Weighted cluster bounds for the two-orbital Kanamori model on the triangular bilayer at n = 13/6

Spin-½ electrons move on an infinite two-dimensional lattice with sites A and B in each cell. Each site i also has a second orbital, labelled i′. Each cell's bonds, with the far end's cell offset in brackets, are of two types:
  α: A–A(1,0), B–B(1,0), A–A(0,1), B–B(0,1), A–A(1,1), B–B(1,1), with t = 1, t′ = 0.2
  β (between the layers): A–B, with t = 0.5, t′ = 0.1
Each site has seven bonds.

  H = Σ_bonds [−t T_ij − t′ T_i′j′] + Σ_sites [U d_i + U₂ d_i′ + ε′ n_i′ + U′ n_i n_i′ − J_H(2 S_i·S_i′ + (1/2) n_i n_i′ − P_ii′)],

with T_ij = Σ_σ (c†_iσ c_jσ + h.c.), n_i = n_i↑ + n_i↓, d_i = n_i↑ n_i↓, S_i the spin at i and P_ij = c†_i↑ c†_i↓ c_j↓ c_j↑ + h.c. Here U = 4, U₂ = 4, ε′ = 2, U′ = 2 and J_H = 1. There are n = 13/6 electrons per site, or 13/3 per cell, and e is the ground-state energy per site. How well do clusters of 2 to 4 sites bound e from below?

Bounds are rounded outwards (lower ones down, upper ones up), and levels are rounded down unless marked “about”. Unless stated otherwise, gaps and percentages come from the printed numbers.

Single bonds. Sharing each site's terms equally among its bonds writes H − μ Σ (n_i + n_i′), with μ = 7.5, as a sum of two-site operators h.
  α, 6 per cell: h = −T_12 − 0.2 T_1′2′ + (4/7)(d_1 + d_1′ + d_2 + d_2′) + (3/14)(n_1 n_1′ + n_2 n_2′) − (2/7)(S_1·S_1′ + S_2·S_2′) + (1/7)(P_11′ + P_22′) − (11/14)(n_1′ + n_2′) − (15/14)(n_1 + n_2). With N = 0 to 8 electrons the lowest levels are 0, −29/14, −3.8806, −4.6617, −5.2459, −5.2341, −5.0258, −61/14 and −24/7.
  β, 1 per cell: h = −0.5 T_12 − 0.1 T_1′2′ + (4/7)(d_1 + d_1′ + d_2 + d_2′) + (3/14)(n_1 n_1′ + n_2 n_2′) − (2/7)(S_1·S_1′ + S_2·S_2′) + (1/7)(P_11′ + P_22′) − (11/14)(n_1′ + n_2′) − (15/14)(n_1 + n_2). The levels are 0, −11/7, −2.9012, −3.5907, −4.1392, −4.1659, −3.5 − (1/70)√1789 ≥ −4.1043, −27/7 and −24/7.
A cell has ⟨Σ (n_i + n_i′)⟩ = 13/3, so e ≥ [6 × (−5.2459) − 4.1659 + 7.5 × 13/3]/2 ≥ −1.5707.

Upper bounds come from trial states. Uncorrelated sites, filled at random so as to minimize just the on-site terms, have energy 4. A Hartree–Fock state in a tripled cell (local spins up to 0.49 per orbital, hardly any net spin) gives e ≤ 2.9844. Separate strips holding 3/7 of the bonds, in matrix-product states of bond dimension 50, give e ≤ 3.3974. A gap is the distance from a lower bound to 2.9844, relative to the energy 4 − 2.9844 = 1.0156 gained over the uncorrelated sites.

Anderson's clusters. Averaging a ground state over the lattice's symmetries keeps its energy and gives equivalent terms equal means. All sites are equivalent. So if a cluster operator h has the same total coefficient, for each type of term, as one cell of H − μ Σ (n_i + n_i′), then 2e − (13/3)μ = ⟨h⟩, which is at least the lowest level λ of h over all sectors of particle number and Sᶻ. Each bound has its own best μ, and a cluster's means refer to a mixture of the lowest states of h with the right density. The table gives the lower bound on e when each total is shared equally, and when the shares are optimized. Sites are named by position, so B10 is site B of cell (1,0).
row | sites | shape | bonds | largest sector | equal weights | optimized | gap | seconds
(a) | A00 B00 A01 | path | 1α 1β | 400 | −1.8037 | −1.0448 | 397% | 1
(b) | A00 B00 A01 A11 | triangle, one dangling site | 3α 1β | 4900 | 1.3745 | 1.6831 | 128% | 12

Number the sites as listed, from 1. Row (a) has bonds α 13, β 12. In its certificate, at μ = 7.39, h is the sum over rows of the coefficient times the average of the operators.
operators | equal share | mean at equal shares (uncertified) | optimized coefficient, rounded
d_i, total 8:
  d_1 | 1/3 | 0.22 | 4.52
  d_2 | 1/3 | 0.50 | 0
  d_3 | 1/3 | 0.22 | 3.48
d_i′, total 8:
  d_1′ | 1/3 | 0.13 | 4.07
  d_2′ | 1/3 | 0.0004 | 0.15
  d_3′ | 1/3 | 0.13 | 3.78
n_i n_i′, total 3:
  n_1 n_1′ | 1/3 | 0.97 | 1.57
  n_2 n_2′ | 1/3 | 1.49 | −0.01
  n_3 n_3′ | 1/3 | 0.98 | 1.44
S_i·S_i′, total −4:
  S_1·S_1′ | 1/3 | 0.03 | −2.11
  S_2·S_2′ | 1/3 | 0.12 | 0
  S_3·S_3′ | 1/3 | 0.03 | −1.89
P_ii′, total 2:
  P_11′ | 1/3 | −0.01 | 1.02
  P_22′ | 1/3 | −0.0002 | 0.01
  P_33′ | 1/3 | −0.01 | 0.97
n_i′, total −10.78:
  n_1′ | 1/3 | 1.00 | −5.53
  n_2′ | 1/3 | 1.00 | −0.08
  n_3′ | 1/3 | 1.00 | −5.17
n_i, total −14.78:
  n_1 | 1/3 | 1.00 | −7.77
  n_2 | 1/3 | 1.49 | 0.04
  n_3 | 1/3 | 1.00 | −7.05
The terms that leave no choice add −6 T_13 − 1.2 T_1′3′ − 0.5 T_12 − 0.1 T_1′2′.
With 0, 1, 2, … electrons the lowest levels are about 0.00, −13.43, −25.03, −30.16, −34.00, −34.103, −34.111, −34.117, −34.124, −33.96, −32.60, −28.75, −23.12. The proved minimum gives e ≥ [−34.1241 + 7.39 × 13/3]/2 ≥ −1.0504. A separate certificate, not shown, has less rounded coefficients, and its own minimum over all particle numbers gives −1.0448. Equal weights let ⟨n_2 n_2′⟩ exceed ⟨n_1 n_1′⟩ by 0.52, and the optimum brings both to about 1.14.

Reweighting (a) gains 0.7589, or 16% of its gap at equal weights. By the unrounded bounds of separate runs, reweighting only n_i′ with n_i gives 40% of that gain, only d_i with d_i′ gives 22%, only n_i n_i′ gives 17%, only S_i·S_i′ gives 8% and only P_ii′ gives under 1%. Reweighting all but n_i′ with n_i gives 51%, all but d_i with d_i′ gives 56%, all but n_i n_i′ gives 87%, all but S_i·S_i′ gives 92% and all but P_ii′ gives 96%.

The gap 4.0292 of (a) splits among the terms of H by the difference of their uncertified means:
term | coefficient per site | mean in the bound | in the best trial state | part of the gap
T_ij on α bonds | −3 | 1.93280 | 0.42575 | 4.5212
T_i′j′ on α bonds | −0.6 | 1.37798 | 0.08456 | 0.7761
d_i | 4 | 0.21497 | 0.23484 | 0.0795
d_i′ | 4 | 0.22331 | 0.00586 | −0.8698
S_i·S_i′ | −2 | 0.03736 | 0.16044 | −0.2462
n_i′ | 2 | 1.15634 | 1.00000 | −0.3127
Four smaller terms, not listed, make up 0.0811.

Result: 1.6831 ≤ e ≤ 2.9844, a gap of 128%. The lower bound comes from row (b), by a separate certificate that is not shown.